Which orbitals give the best lower bound from a few operators: 4 electrons in 5 orbitals of methylborane with its B–H7 bond stretched to 2.40 Å

Methylborane (CH₅B, SMILES CB), with its B–H7 bond stretched from 1.17 to 2.40 Å. Bond lengths in Å: C–H4 1.09. We keep 4 electrons in 5 localized RHF/6-31G orbitals, and freeze the other 12. Filled in the mean field: 1 = σ(C–H4), 2 = σ(B–H7). Empty: 3 = p(B), 4 = σ*(B–H7), 5 = σ*(C–H4).

Let a_p and b_p remove an up and a down electron from orbital p, and E_pq = a_p†a_q + b_p†b_q. Then H = Σ h_pq E_pq + ½ Σ (pq|rs) (E_pq E_rs − δ_qr E_ps) is defined by these rounded integrals, with h_pq = h_qp and (pq|rs) = (qp|rs) = (rs|pq). Any others are set to zero. That can drop small repulsion integrals, apart from their mean field, which we add to h. With that and the rounding, this H is only a model of the active space. Energies are in millihartree.
h11 = −1683, h22 = −1105, h33 = −963, h44 = −954, h55 = −826, h12 = 8, h13 = −38, h15 = −18, h23 = 11, h24 = −31, h25 = 4, h34 = 5, h35 = 55, h45 = 4
(11|11) = 656, (11|22) = 176, (11|33) = 273, (11|44) = 213, (11|55) = 620, (22|22) = 431, (22|33) = 284, (22|44) = 410, (22|55) = 172, (33|33) = 480, (33|44) = 364, (33|55) = 265, (44|44) = 450, (44|55) = 209, (55|55) = 633
(13|13) = 18, (15|15) = 155, (23|23) = 15, (24|24) = 141, (34|34) = 23, (35|35) = 6
(11|12) = −3, (11|13) = 68, (11|14) = 5, (11|15) = −9, (11|23) = −5, (11|24) = 43, (11|25) = −4, (11|34) = −2, (11|35) = 3, (11|45) = 3, (22|13) = −16, (22|14) = −3, (22|15) = 13, (22|24) = −56, (22|25) = 3, (22|45) = −4, (33|12) = −2, (33|13) = −31, (33|15) = 29, (33|24) = 105, (33|35) = 2, (44|13) = −22, (44|14) = −3, (44|15) = 23, (44|24) = 6, (44|25) = 2, (44|35) = 2, (44|45) = −3, (55|12) = −2, (55|13) = 64, (55|14) = 4, (55|15) = −19, (55|23) = −4, (55|24) = 42, (55|25) = −4, (55|34) = −2, (55|35) = 3, (55|45) = 4
(12|15) = −2, (12|23) = −2, (12|24) = −2, (12|34) = −2, (13|15) = −3, (13|24) = −9, (13|35) = 2, (14|23) = −2, (14|34) = −3, (15|23) = 2, (15|24) = 9, (15|34) = 2, (15|35) = 27, (15|45) = 2, (23|34) = 18, (24|25) = −3, (24|45) = 3

E₀ is the lowest energy of this finite-basis H for 4 electrons with total spin 0. ⟨H⟩ is linear in the moments γ_pq = ⟨E_pq⟩ and Γ(pq|rs) = ⟨E_pq E_rs⟩ − δ_qr γ_ps, the spin-free one- and two-electron reduced density matrices (RDMs). As H is real, we can take the state to be real, with γ_pq = γ_qp and Γ(pq|rs) = Γ(rs|pq) = Γ(qp|sr). Minimizing ⟨H⟩ over all values of the moments that meet a chosen set of necessary conditions is a semidefinite program, and gives a lower bound (the variational 2-RDM method, or bootstrap).

Our operators are the excitations E_pq, the triplet excitations M_pq = √6 b_p†a_q, the singlet pairs S_pq = b_q a_p + b_p a_q, the triplet pairs T_pq = √6 a_q a_p, the hole pairs S† and T†, and c_p = √2 a_p and c†. The square roots only clear fractions. Averaging a state over all directions of its spin leaves γ and Γ unchanged, so we always do so, for trial states too. Then γ and Γ determine the averages of our operators' products. Normal ordering gives
⟨E_pq†E_rs⟩ = δ_pr γ_qs + Γ(qp|rs)
⟨M_pq†M_rs⟩ = 3δ_pr γ_qs − Γ(qp|rs) − 2Γ(qs|rp)
⟨S_pq†S_rs⟩ = Γ(pr|qs) + Γ(ps|qr)
⟨c_p†c_q⟩ = γ_pq

The N-representability conditions that we impose are:
- Sum rules, two for the number of electrons and one for the total spin: Σ γ_pp = 4, Σ_r Γ(pq|rr) = 3γ_pq and Σ_r Γ(pr|rq) = 0.
- Box bounds: 0 ≤ γ_pp ≤ 2, 0 ≤ Γ(pp|qq) ≤ 4, and any other γ is within ±1 and Γ within ±2.
- ⟨A†A⟩ ≥ 0 for each single operator A above.
- The square O†O has ⟨O†O⟩ ≥ 0 for every real combination O of the operators in a chosen basis, so that their moment matrix ⟨A†B⟩ is positive semidefinite. It has a block for each type of operator, and the constant 1 counts as type E. Complete blocks give the P (S, T), Q (S†, T†) and G (E, M) conditions.

This H is small enough to diagonalize, so we do that first. To make a trial state, we take the main kets of the exact lowest state, and optimize and round their amplitudes. This trial state, which we don't normalize, gives an upper bound. In its kets, pq creates the singlet pair a_p†b_q† + a_q†b_p†, and pp creates a_p†b_p†.
ψ = 500|11 22⟩ − 144|11 44⟩ − 46|22 55⟩ + 24|11 24⟩ + 13|44 55⟩ − 7|11 33⟩ − 5|22 33⟩ + 3|13 24⟩ + 3|22 35⟩ + 2|11 45⟩ − 2|13 44⟩ − 2|15 24⟩ + 2|15 44⟩ − 2|24 55⟩
Its energy is U ≈ −3840.679, and its correlation energy, counted from its first ket, is 56. The orbitals hold 1.98, 1.84, 0.00, 0.16 and 0.02 electrons. By the gap we mean U minus the lower bound, and by a gain or loss a rise or fall of the lower bound. We also solve with complete blocks beforehand, and use that bound and E₀ to judge our progress and decide when to stop.

We start with these operators in the basis:
Complete blocks: S†, T†
The bound is then −4218.

A complete block is the same condition in any orbitals, but a few operators are not, and nor are the box bounds. We add up to 22 operators in these orbitals, and then start again in atom-centred orbitals that span the same space. To set that budget, we made a first run in each set of orbitals, not shown here. Each could go past 10 operators while its gap was still large, but had to stop once it had 22 or more. They added 22 and 22 respectively, and both were cut off with their gaps still large. We took the smallest number, but at least 10. At each step we look for single operators or small groups that would rule out the current minimizer, and shortlist them, mainly by cheap estimates that use ψ. We try each candidate by solving again, and keep the one that raises the bound most per operator. Those that we show or work through are picked afterwards: the winner, and a sample that favours large gains and violations. Choices are made before rounding, and ties or very near ties are broken arbitrarily. Gains, losses and computed bounds follow from the rounded gaps, so a very small gain or loss shows as zero. Moments, matrix entries, weights and other diagnostics are each rounded from unrounded values, so they can disagree in the last digits, or show as zero when small. Numbers are computed in floating point unless they are called proved. Proved bounds are rounded outwards, and the windows between them come from the printed numbers, as do percentages. By the minimizer we mean the optimal moments, taken near their analytic centre if they aren't unique.

The dual solution is a certificate: it writes ⟨H⟩ as the bound plus nonnegative terms, such as weighted squares. A term's slack is its value in ψ, so the slacks add up to the gap and show where the bound, or ψ, falls short. In a tight certificate, an operator's square can therefore have a large weight only if the operator nearly annihilates ψ. A certificate's split into squares isn't unique, so squares that we quote in different places can come from different splits.

Step 1. The gap is 377. We try 22 candidates, and show 13.
(a) The minimizer has Γ(35|44) = 1.88 (0.00 in ψ; coefficient 4 in ⟨H⟩) and γ35 = −0.70 (0.00 in ψ; coefficient 110 in ⟨H⟩). For A = M43 and B = M45,
⟨A†A⟩ = 3γ33 − 2Γ(33|44) − Γ(34|43) = 0.31
⟨A†B⟩ = 3γ35 − Γ(34|45) − 2Γ(35|44) = −4.98, ⟨B†B⟩ = 3γ55 − 2Γ(44|55) − Γ(45|54) = 0
So O = A + B has ⟨O†O⟩ = −10, against less than 0.1 in ψ.
Adding M43 and M45 gains 24.
(b) The minimizer has Γ(35|44) = 1.88 (0.00 in ψ; coefficient 4 in ⟨H⟩) and Γ(35|55) = −1.00 (0.00 in ψ; coefficient 6 in ⟨H⟩). For A = E53, B = E44 and C = E55,
⟨A†A⟩ = γ33 + Γ(35|53) = 0.13
⟨A†B⟩ = Γ(35|44) = 1.88, ⟨B†B⟩ = γ44 + Γ(44|44) = 0.32
⟨A†C⟩ = γ35 + Γ(35|55) = −1.70, ⟨B†C⟩ = Γ(44|55) = 0.05, ⟨C†C⟩ = γ55 + Γ(55|55) = 0.04
So O = A − 0.7B + 0.7C has ⟨O†O⟩ = −4.8, against 0.16 in ψ.
Adding E44, E53 and E55 gains 28.
(c) The minimizer has Γ(24|33) = −1.29 (0.00 in ψ; coefficient 210 in ⟨H⟩). For A = M23 and B = M43,
⟨A†A⟩ = 3γ33 − 2Γ(22|33) − Γ(23|32) = 0
⟨A†B⟩ = −Γ(23|34) − 2Γ(24|33) = 2.08, ⟨B†B⟩ = 3γ33 − 2Γ(33|44) − Γ(34|43) = 0.31
So O = A − 0.9B has ⟨O†O⟩ = −3.5, against less than 0.01 in ψ.
Adding M23 and M43 gains 62.
Gains from other candidates: E24 and E33 → 52; M15 and M35 → 33; M34, M43 and M45 → 34; S23 and S34 → 38; S33 and S44 → 20; T13 and T15 → 44; T15 and T35 → 39; T23 and T34 → 41; T25 and T45 → 42; T34 and T45 → 28.
We keep M23 and M43. Since M43 takes an electron from the nearly empty p(B), it nearly annihilates ψ, and its square averages to only 0.0020 there. The new certificate has M43 in the square of M23 − 0.78 M43, with weight 33, and its cross terms with M43 supply 104 of the coefficient 210 of Γ(24|33) in ⟨H⟩.

In tables, O combines the new operators, and perhaps some already in the basis, so that its square has a negative average at the minimizer.

Step 2. The gap is 315. We try 29 candidates, and show 9.
The off-diagonal moments that lower the minimizer's energy most, relative to ψ, are Γ(13|55) = −0.93 (0.00 in ψ; coefficient 128 in ⟨H⟩), γ35 = −0.86 (0.00 in ψ; coefficient 110 in ⟨H⟩), Γ(24|33) = −0.31 (0.00 in ψ; coefficient 210 in ⟨H⟩) and Γ(15|33) = −0.67 (0.00 in ψ; coefficient 58 in ⟨H⟩).
add | O | ⟨O†O⟩ | in ψ | gain
E13, E55 | E55 + 0.9 E13 | −1.4 | 0.03 | 54
E35, E44, E55 | E35 − 0.8 E44 + 0.6 E55 | −3.9 | 0.22 | 28
M33 | M33 − 0.9 M43 | −1.6 | <0.01 | 1
M34 | M34 − M43 | −8.1 | 0.52 | 12
M34, M45 | M43 + 0.9 M45 − 0.8 M34 | −20 | 0.4 | 47
M41 | M23 − 0.9 M43 − 0.2 M41 | −0.29 | 0.24 | 3
M45 | M45 + 0.9 M43 | −8.9 | 0.04 | 34
T13, T15 | T15 + 0.9 T13 | −4.7 | <0.01 | 60
c3, c5 | c5 + 0.9 c3 | −1.3 | 0.02 | 37
We keep M45, which moves an electron from σ*(C–H4) to σ*(B–H7) and flips its spin. Since M45 takes an electron from the nearly empty σ*(C–H4), it nearly annihilates ψ, and its square averages to only 0.047 there. The new certificate has M45 in the square of M45 + 0.76 M43 − 0.17 M23, with weight 6.3, and its cross terms with M45 supply 29 of the coefficient 110 of γ35 in ⟨H⟩.

Step 3. The gap is 280.9. We try 29 candidates, and show 12.
Terms with most slack, taking at most one from each block: the square of S15† + 0.58 S35† − 0.4 S33† − 0.29 S11† + … with weight 48 has 70; the square of T14† − 0.59 T34† + 0.41 T23† + 0.25 T12† + … with weight 30 has 68.
(a) The minimizer has γ35 = −0.69 (0.00 in ψ; coefficient 110 in ⟨H⟩), γ33 = 0.19 and γ55 = 0.11. For O = c5 + 0.9 c3,
⟨O†O⟩ = γ55 + 0.81γ33 + 1.8γ35 = 0.11 + 0.15 − 1.24 = −0.98, against 0.02 in ψ.
Adding c3 and c5 gains 17.2.
(b) The minimizer has γ35 = −0.69 (0.00 in ψ; coefficient 110 in ⟨H⟩). For A = M43, B = M45 and C = M41,
⟨A†A⟩ = 3γ33 − 2Γ(33|44) − Γ(34|43) = 0.58
⟨A†B⟩ = 3γ35 − Γ(34|45) − 2Γ(35|44) = −0.35, ⟨B†B⟩ = 3γ55 − 2Γ(44|55) − Γ(45|54) = 0.21
⟨A†C⟩ = 3γ13 − 2Γ(13|44) − Γ(14|43) = −1.41, ⟨B†C⟩ = 3γ15 − Γ(14|45) − 2Γ(15|44) = −0.33, ⟨C†C⟩ = 3γ11 − 2Γ(11|44) − Γ(14|41) = 5.08
So O = A + B + 0.3C has ⟨O†O⟩ = −0.50, against 0.54 in ψ.
Adding M41 gains 4.5.
(c) The minimizer has Γ(13|55) = −0.91 (0.00 in ψ; coefficient 128 in ⟨H⟩), Γ(13|31) = −0.02 and Γ(55|55) = 0. For O = E13 + E55,
⟨O†O⟩ = [γ33 + Γ(13|31)] + [γ55 + Γ(55|55)] + 2Γ(13|55) = 0.17 + 0.11 − 1.82 = −1.54, against 0.03 in ψ.
Adding E13 and E55 gains 49.5.
Gains from other candidates: M21 → 2.6; M24 → 3.0; M33 → 2.8; M34 → 12.7; M35 → 1.5; M54 → 5.5; M55 → 4.2; T15 and T35 → 45.7; T25, T34 and T45 → 30.3.
We keep E13 and E55.

Step 4. The gap is 231.4. We try 51 candidates, and show 7.
Off the diagonal, the energy is lowered most by Γ(24|33) = −0.49 (0.00 in ψ; coefficient 210 in ⟨H⟩), γ35 = −0.74 (0.00 in ψ; coefficient 110 in ⟨H⟩), Γ(34|34) = −1.44 (0.01 in ψ; coefficient 23 in ⟨H⟩) and Γ(24|24) = −0.70 (−0.53 in ψ; coefficient 141 in ⟨H⟩).
add | O | ⟨O†O⟩ | in ψ | gain
E34, E54 | E34 + E54 | −3.7 | 0.31 | 34.4
E43, E45 | E43 + E45 | −5.0 | 0.01 | 35.2
M22 | M22 + 0.4 M23 | −0.12 | 0.013 | 0.6
M34 | M34 − M43 | −7.7 | 0.52 | 11.9
M54 | M54 − 0.9 M43 | −3.3 | 0.47 | 2.4
S34, S45 | S34 + S45 | −3.7 | <0.01 | 29.3
T13, T15 | T15 + 0.9 T13 | −3.6 | <0.01 | 36.6
We keep T13 and T15.

Steps 5 to 18, showing only what we keep:
step | gap | add | O | ⟨O†O⟩ | in ψ | gain
5 | 194.8 | S22, S44 | S44 + 0.5 S22 | −1.0 | 0.17 | 22.8
6 | 172.0 | S33 | S33 + S44 | −5.1 | 0.34 | 17.6
7 | 154.4 | S24 | S24 + 0.9 S33 | −1.1 | 0.01 | 13.8
8 | 140.6 | E42 | E13 + E55 − 0.6 E42 | −0.74 | 0.67 | 15.1
9 | 125.5 | E15 | E15 − 0.7 E55 + 0.5 E42 | −1.0 | 0.48 | 25.0
10 | 100.5 | E33 | E15 + E33 | −0.63 | 0.018 | 20.1
11 | 80.4 | E54 | E54 + E55 | −3.1 | 0.19 | 12.5
12 | 67.9 | E53 | E53 + E54 | −2.7 | 0.16 | 9.1
13 | 58.8 | E51 | E15 + 0.9 E53 + 0.3 E51 | −0.21 | 0.088 | 6.9
14 | 51.9 | E24 | E53 + 0.8 E24 | −0.47 | 0.10 | 7.5
15 | 44.4 | E35 | E35 + E53 | −3.3 | 0.02 | 7.7
16 | 36.7 | E34 | E33 + E34 | −2.8 | 0.16 | 9.0
17 | 27.68 | E23 | E23 + E53 | −1.0 | <0.01 | 3.96
18 | 23.72 | E44 | E13 + 0.7 E55 − 0.5 E44 | −0.14 | 0.087 | 5.14

With 22 operators added, the bound is −3859.26 and the gap is 18.58.

The sum-of-squares certificate for the conditions that we chose, rounded to rational numbers and verified in exact arithmetic, proves E₀ ≥ −3859.26. These are some of its main squares:
weight | operator | slack
155 | S11† + 0.25 S13† + 0.16 S55† − 0.06 S15† + … | 3.5
56 | S44 + 0.31 S22 + 0.11 S33 | 0.1
51 | S22† − 0.81 S24† + 0.25 S44† + 0.06 S25† + … | 0.4
To see why S11† and S55† go together, note that S11†|22 55⟩ = S55†|11 22⟩. These kets have amplitudes −46 and 500 in ψ, so they cancel in S11† + 0.092 S55†. Its square averages to 0.00064 in ψ, against 0.034 for S11† alone.
Note that S44|11 44⟩ = S22|11 22⟩. These kets have amplitudes −144 and 500 in ψ, so they cancel in S44 + 0.29 S22. Its square averages to 0.0003 in ψ, against 0.31 for S44 alone.
Note that S22†|11 44⟩ = S44†|11 22⟩. These kets have amplitudes −144 and 500 in ψ, so they cancel in S22† + 0.29 S44†. Its square averages to 0.0012 in ψ, against 0.31 for S22† alone.

With the trial state, we have proved −3859.26 ≤ E₀ ≤ −3840.67, a window of 18.59, or 33% of ψ's correlation energy. Our earlier diagonalization gave E₀ ≈ −3840.79, so the lower bound is off by 18.47 and the upper by 0.12.

Now take atom-centred orbitals. In terms of the first set of orbitals χ, they are:
1 = sp(C→H4) ≈ 0.74χ1 + 0.12χ3 + 0.66χ5
2 = s(H4) ≈ 0.65χ1 + 0.10χ3 − 0.75χ5
3 = sp(B→H7) ≈ 0.63χ2 + 0.78χ4
4 = s(H7) ≈ 0.78χ2 − 0.63χ4
5 = p(B) ≈ −0.16χ1 + 0.99χ3
The integrals are rounded afresh, so E₀ may change a little:
h11 = −1315, h22 = −1187, h33 = −1043, h44 = −1017, h55 = −971, h12 = −422, h13 = 20, h14 = 2, h15 = 92, h23 = 7, h24 = −2, h25 = 11, h34 = −79, h35 = 8, h45 = 3
(11|11) = 779, (11|22) = 485, (11|33) = 264, (11|44) = 155, (11|55) = 284, (22|22) = 825, (22|33) = 209, (22|44) = 138, (22|55) = 226, (33|33) = 526, (33|44) = 277, (33|55) = 439, (44|44) = 620, (44|55) = 215, (55|55) = 490
(12|12) = 14, (13|13) = 2, (15|15) = 2, (34|34) = 8, (35|35) = 38
(11|13) = −5, (11|15) = 9, (11|23) = −4, (11|24) = −2, (11|34) = −11, (11|35) = −3, (22|12) = 27, (22|13) = −4, (22|15) = 2, (22|23) = −10, (22|24) = −4, (22|25) = 3, (22|34) = −6, (22|35) = −8, (22|45) = −2, (33|12) = −3, (33|15) = 3, (33|23) = 3, (33|25) = 2, (33|34) = −11, (44|23) = 2, (44|34) = −9, (55|12) = −3, (55|23) = 2, (55|25) = 2, (55|34) = −17
(13|35) = 2

As before, we first diagonalize H, solve with complete blocks, and make a trial state:
ψ = 50|12 34⟩ + 48|11 34⟩ + 36|22 34⟩ + 35|12 44⟩ + 34|11 44⟩ + 24|22 44⟩ + 21|12 33⟩ + 19|11 33⟩ + 15|22 33⟩ − 10|15 34⟩ − 10|25 34⟩ − 8|15 44⟩ − 8|25 44⟩ − 4|15 33⟩ − 4|25 33⟩ + |14 33⟩ + |24 33⟩ + |34 55⟩
Its energy is U ≈ −3840.828, and its correlation energy, counted from the determinant of its most occupied natural orbitals, is 57. The orbitals hold 1.09, 0.86, 0.88, 1.12 and 0.05 electrons.

With the same starting basis, the bound is −4585.

Steps 1 to 4, showing only what we keep:
step | gap | add | O | ⟨O†O⟩ | in ψ | gain
1 | 744 | S12, S22 | S12 − S22 | −3.9 | 0.09 | 345
2 | 399 | S11 | S11 − 0.8 S12 | −2.4 | 0.03 | 146
3 | 252.5 | S15 | S15 + 0.8 S11 | −1.6 | 0.35 | 81.1
4 | 171.4 | S33, S34, S44, S55 | S55 + 0.8 S33 − 0.8 S34 + 0.5 S44 | −6.9 | 0.02 | 102.5

Step 5. The gap is 68.9. We try 22 candidates, and show 8.
Slack in each block or other part of the certificate, leaving out any that rounds to zero: box bounds 1, single operators 6, S 3, S† 35, T† 24.
(a) The minimizer has Γ(12|15) = −0.34 (−0.11 in ψ; coefficient 0 in ⟨H⟩), Γ(11|11) = 0.44, Γ(22|55) = 0.07 and Γ(25|52) = −0.07. For O = S25 + 0.5 S11,
⟨O†O⟩ = [Γ(22|55) + Γ(25|52)] + 0.5Γ(11|11) + 2Γ(12|15) = 0.00 + 0.22 − 0.68 = −0.46, against 0.084 in ψ.
Adding S25 gains 14.2.
(b) The minimizer has Γ(33|35) = −0.63 (0.00 in ψ; coefficient 0 in ⟨H⟩), Γ(33|33) = 0.10, Γ(33|55) = 0 and Γ(35|53) = 0. For O = S35 + 0.9 S33,
⟨O†O⟩ = [Γ(33|55) + Γ(35|53)] + 1.62Γ(33|33) + 3.6Γ(33|35) = 0.00 + 0.16 − 2.27 = −2.11, against 0.23 in ψ.
Adding S35 gains 11.1.
(c) The minimizer has Γ(12|35) = −1.11 (0.00 in ψ; coefficient 0 in ⟨H⟩) and Γ(22|35) = 0.51 (0.00 in ψ; coefficient −16 in ⟨H⟩). For A = M51, B = M32 and C = M52,
⟨A†A⟩ = 3γ11 − 2Γ(11|55) − Γ(15|51) = 2.40
⟨A†B⟩ = −2Γ(12|35) − Γ(15|32) = 1.62, ⟨B†B⟩ = 3γ22 − 2Γ(22|33) − Γ(23|32) = 0.92
⟨A†C⟩ = 3γ12 − 2Γ(12|55) − Γ(15|52) = 2.78, ⟨B†C⟩ = −2Γ(22|35) − Γ(23|52) = −0.73, ⟨C†C⟩ = 3γ22 − 2Γ(22|55) − Γ(25|52) = 2.42
So O = A − 0.9B − 0.9C has ⟨O†O⟩ = −4.0, against 1.4 in ψ.
Adding M32, M51 and M52 gains 13.6.
Gains from other candidates: E21, E22 and E53 → 15.8; M15 and M23 → 9.2; M23 and M25 → 8.7; S45 → 6.0; T34 and T45 → 8.5.
We keep S25, which takes a singlet pair from s(H4) and p(B). The new certificate has S25 in the square of S25 + 0.9 S11 − 0.57 S22 − 0.15 S12 + …, with weight 20.

Step 6. The gap is 54.7. We try 22 candidates, and show 9.
Off the diagonal, the energy is lowered most by γ15 = −0.32 (−0.22 in ψ; coefficient 184 in ⟨H⟩), γ13 = −0.39 (−0.01 in ψ; coefficient 40 in ⟨H⟩) and Γ(34|55) = 0.36 (0.04 in ψ; coefficient −34 in ⟨H⟩).
add | O | ⟨O†O⟩ | in ψ | gain
E21, E22, E35 | E35 + 0.7 E21 − 0.7 E22 | −2.2 | 0.07 | 14.0
M23, M24, M25 | M25 + 0.9 M23 − 0.5 M24 | −5.9 | 0.48 | 12.5
M23, M25 | M25 + 0.9 M23 | −3.6 | 1.3 | 10.5
S35 | S35 + 0.9 S33 | −2.4 | 0.23 | 11.4
S13 | S25 + 0.9 S13 + 0.5 S11 | −1.3 | 0.47 | 11.4
S14 | S25 − 0.7 S14 + 0.7 S22 | −0.56 | 0.40 | 6.7
S23 | S22 − 0.9 S23 − 0.6 S12 | −1.3 | 0.33 | 10.8
S45 | S45 − 0.8 S44 | −1.3 | 0.50 | 5.8
T34, T45 | T34 − 0.9 T45 | −4.2 | 0.08 | 11.1
We keep S35, which takes a singlet pair from sp(B→H7) and p(B).

Step 7. The gap is 43.3. We try 22 candidates, and show 7.
Slack by part: single operators 2.8, S 4.1, S† 20.5, T† 15.9.
Terms with most slack: the square of S33† − 0.74 S35† − 0.68 S45† − 0.64 S13† + … with weight 3.8 has 9; the square of T24† + 0.43 T23† + 0.23 T14† + 0.13 T15† + … with weight 17 has 6.
(a) The minimizer has Γ(44|45) = 0.42 (0.00 in ψ; coefficient 0 in ⟨H⟩), Γ(35|44) = −1.15 (0.00 in ψ; coefficient 0 in ⟨H⟩), Γ(33|44) = 0.76, Γ(34|43) = 0.76, Γ(34|44) = 0.44, Γ(34|45) = 0.30, Γ(44|44) = 0.26, Γ(44|55) = 0.24 and Γ(45|54) = 0.00. For O = S45 − 0.9 S44 + 0.6 S34,
⟨O†O⟩ = [Γ(44|55) + Γ(45|54)] + 1.62Γ(44|44) + 0.36[Γ(33|44) + Γ(34|43)] − 3.6Γ(44|45) + 1.2[Γ(34|45) + Γ(35|44)] − 2.16Γ(34|44) = 0.24 + 0.42 + 0.55 − 1.51 − 1.02 − 0.95 = −2.27, against 0.03 in ψ.
Adding S45 gains 6.6.
(b) The minimizer has Γ(22|23) = 0.35 (0.00 in ψ; coefficient −20 in ⟨H⟩), Γ(11|22) = 0.57, Γ(12|21) = 0.57, Γ(12|22) = 0.37, Γ(12|23) = 0.01, Γ(13|22) = −0.30, Γ(22|22) = 0.24, Γ(22|33) = 1.05 and Γ(23|32) = −0.60. For O = S22 − 0.9 S23 − 0.6 S12,
⟨O†O⟩ = 2Γ(22|22) + 0.81[Γ(22|33) + Γ(23|32)] + 0.36[Γ(11|22) + Γ(12|21)] − 3.6Γ(22|23) − 2.4Γ(12|22) + 1.08[Γ(12|23) + Γ(13|22)] = 0.48 + 0.36 + 0.41 − 1.26 − 0.89 − 0.31 = −1.21, against 0.33 in ψ.
Adding S23 gains 5.8.
Gains from other candidates: E21, E22 and E35 → 5.3; M35 and M45 → 2.9; S24 → 4.9; T14, T34 and T45 → 6.1; T34 and T45 → 5.6.
We keep S45, which takes a singlet pair from s(H7) and p(B). The operator S45 − 1.2 S35 takes an electron from the antibonding combination of s(H7) and sp(B→H7), φ4 − 1.2φ3 (where φ_p is orbital p), which holds only 0.16 electrons. So its square averages to only 0.0074 in ψ, against 0.027 for S45 alone. The new certificate has S45 in the square of S35 + 0.59 S11 + 0.58 S44 − 0.1 S45 + …, with weight 40, and its cross terms with S45 supply −8.3 of the coefficient −34 of Γ(34|55) in ⟨H⟩.

Step 8. The gap is 36.7. We try 22 candidates, and show 8.
Off the diagonal, the energy is lowered most by γ13 = −0.35 (−0.01 in ψ; coefficient 40 in ⟨H⟩), γ15 = −0.29 (−0.22 in ψ; coefficient 184 in ⟨H⟩), Γ(22|23) = 0.36 (0.00 in ψ; coefficient −20 in ⟨H⟩) and Γ(34|55) = 0.24 (0.04 in ψ; coefficient −34 in ⟨H⟩).
add | O | ⟨O†O⟩ | in ψ | gain
E23, E32, E55 | E55 + 0.7 E32 + 0.6 E23 | −1.3 | 0.46 | 2.2
E25, E35 | E25 − E35 | −1.1 | 0.10 | 2.3
M31, M32, M43 | M32 + M43 − 0.7 M31 | −2.2 | 0.49 | 3.4
S13 | S11 + S13 − 0.8 S12 | −1.2 | 0.50 | 6.5
S14, S24 | S24 − S33 − 0.8 S14 | −1.5 | 0.28 | 7.8
S23 | S22 − 0.8 S23 − 0.6 S12 | −1.1 | 0.26 | 5.7
T15, T25, T35 | T35 + 0.8 T25 − 0.6 T15 | −3.0 | 0.06 | 3.5
T25, T35 | T25 + T35 | −2.5 | 0.06 | 3.2
We keep S13, which takes a singlet pair from sp(C→H4) and sp(B→H7). Note that S35|25 34⟩ = S13|12 34⟩. These kets have amplitudes −10 and 50 in ψ, so they cancel in S35 + 0.2 S13. Its square averages to 0.00016 in ψ, against 0.019 for S35 alone. The new certificate has S13 in the square of S35 + 0.51 S11 + 0.33 S15 − 0.32 S12 + 0.2 S13 + …, with weight 31, and its cross terms with S13 supply −4.0 of the coefficient −8 of Γ(11|23) in ⟨H⟩.

Step 9. The gap is 30.2. We try 22 candidates, and show 7.
Slack by part: single operators 2.7, S 3.0, S† 8.7, T† 15.8.
(a) The minimizer has Γ(12|42) = 0.19 (0.00 in ψ; coefficient 0 in ⟨H⟩), Γ(11|14) = −0.11 (0.00 in ψ; coefficient 0 in ⟨H⟩), Γ(11|11) = 0.47, Γ(11|44) = 1.41, Γ(12|12) = 0.34, Γ(14|41) = −0.83 and Γ(22|22) = 0.24. For O = S22 − 0.7 S11 − 0.7 S14,
⟨O†O⟩ = 2Γ(22|22) + 0.98Γ(11|11) + 0.49[Γ(11|44) + Γ(14|41)] − 2.8Γ(12|12) − 2.8Γ(12|42) + 1.96Γ(11|14) = 0.48 + 0.46 + 0.28 − 0.95 − 0.53 − 0.22 = −0.48, against 0.30 in ψ.
Adding S14 gains 3.1.
(b) The minimizer has Γ(24|44) = 0.30 (0.00 in ψ; coefficient 0 in ⟨H⟩), Γ(22|44) = 0.58, Γ(23|44) = −0.01, Γ(24|42) = −0.19, Γ(24|43) = −0.08, Γ(33|44) = 0.80, Γ(34|43) = 0.80, Γ(34|44) = 0.48 and Γ(44|44) = 0.28. For O = S44 − 0.8 S24 − 0.5 S34,
⟨O†O⟩ = 2Γ(44|44) + 0.64[Γ(22|44) + Γ(24|42)] + 0.25[Γ(33|44) + Γ(34|43)] − 3.2Γ(24|44) − 2Γ(34|44) + 0.8[Γ(23|44) + Γ(24|43)] = 0.56 + 0.25 + 0.40 − 0.96 − 0.96 − 0.07 = −0.78, against 0.38 in ψ.
Adding S24 gains 2.7.
Gains from other candidates: E15, E25 and E45 → 2.1; M15 and M45 → 1.8; S23 → 2.5; T15 and T45 → 2.6; T35 and T45 → 2.4.
We keep S14, which takes a singlet pair from sp(C→H4) and s(H7).

Steps 10 to 15, showing only what we keep:
step | gap | add | O | ⟨O†O⟩ | in ψ | gain
10 | 27.09 | S23 | S35 + 0.7 S23 − 0.5 S13 | −0.21 | 0.010 | 2.22
11 | 24.87 | T14, T24 | T24 − 0.6 T14 | −0.30 | 0.18 | 3.89
12 | 20.98 | T34, T35, T45 | T34 + T35 − T45 | −2.6 | 0.03 | 6.29
13 | 14.69 | T15 | T15 + T35 | −0.44 | 0.058 | 1.13
14 | 13.56 | T12 | T12 + T35 | −0.38 | 0.058 | 0.75
15 | 12.81 | T13 | T45 + 0.7 T13 − 0.7 T14 | −0.54 | 0.22 | 0.67

With 22 operators added, the bound is −3852.97 and the gap is 12.14.

The sum-of-squares certificate for the conditions that we chose, rounded to rational numbers and verified in exact arithmetic, proves E₀ ≥ −3852.97. These are some of its main squares:
weight | operator | slack
143 | S12† + 0.7 S22† + 0.56 S11† − 0.05 S25† + … | 1.2
108 | S22 − 0.56 S12 − 0.2 S15 − 0.17 S11 + … | 0.4
83 | S11 − 0.78 S12 + 0.36 S15 + 0.15 S25 + … | 0.5

With the trial state, we have proved −3852.97 ≤ E₀ ≤ −3840.82, a window of 12.15, or 21% of ψ's correlation energy. Our earlier diagonalization gave E₀ ≈ −3841.70, so the lower bound is off by 11.27 and the upper by 0.88.

Each set of orbitals has its own trial state, and complete blocks would leave them gaps of 0.430 and 1.243. So to compare them, we give how far each gap is above that:
operators added, at most | localized orbitals | atom-centred orbitals
0 | 377 | 743
4 | 280.5 | 170.2
9 | 171.6 | 53.5
13 | 100.1 | 25.85
18 | 44.0 | 19.74
22 | 18.15 | 10.90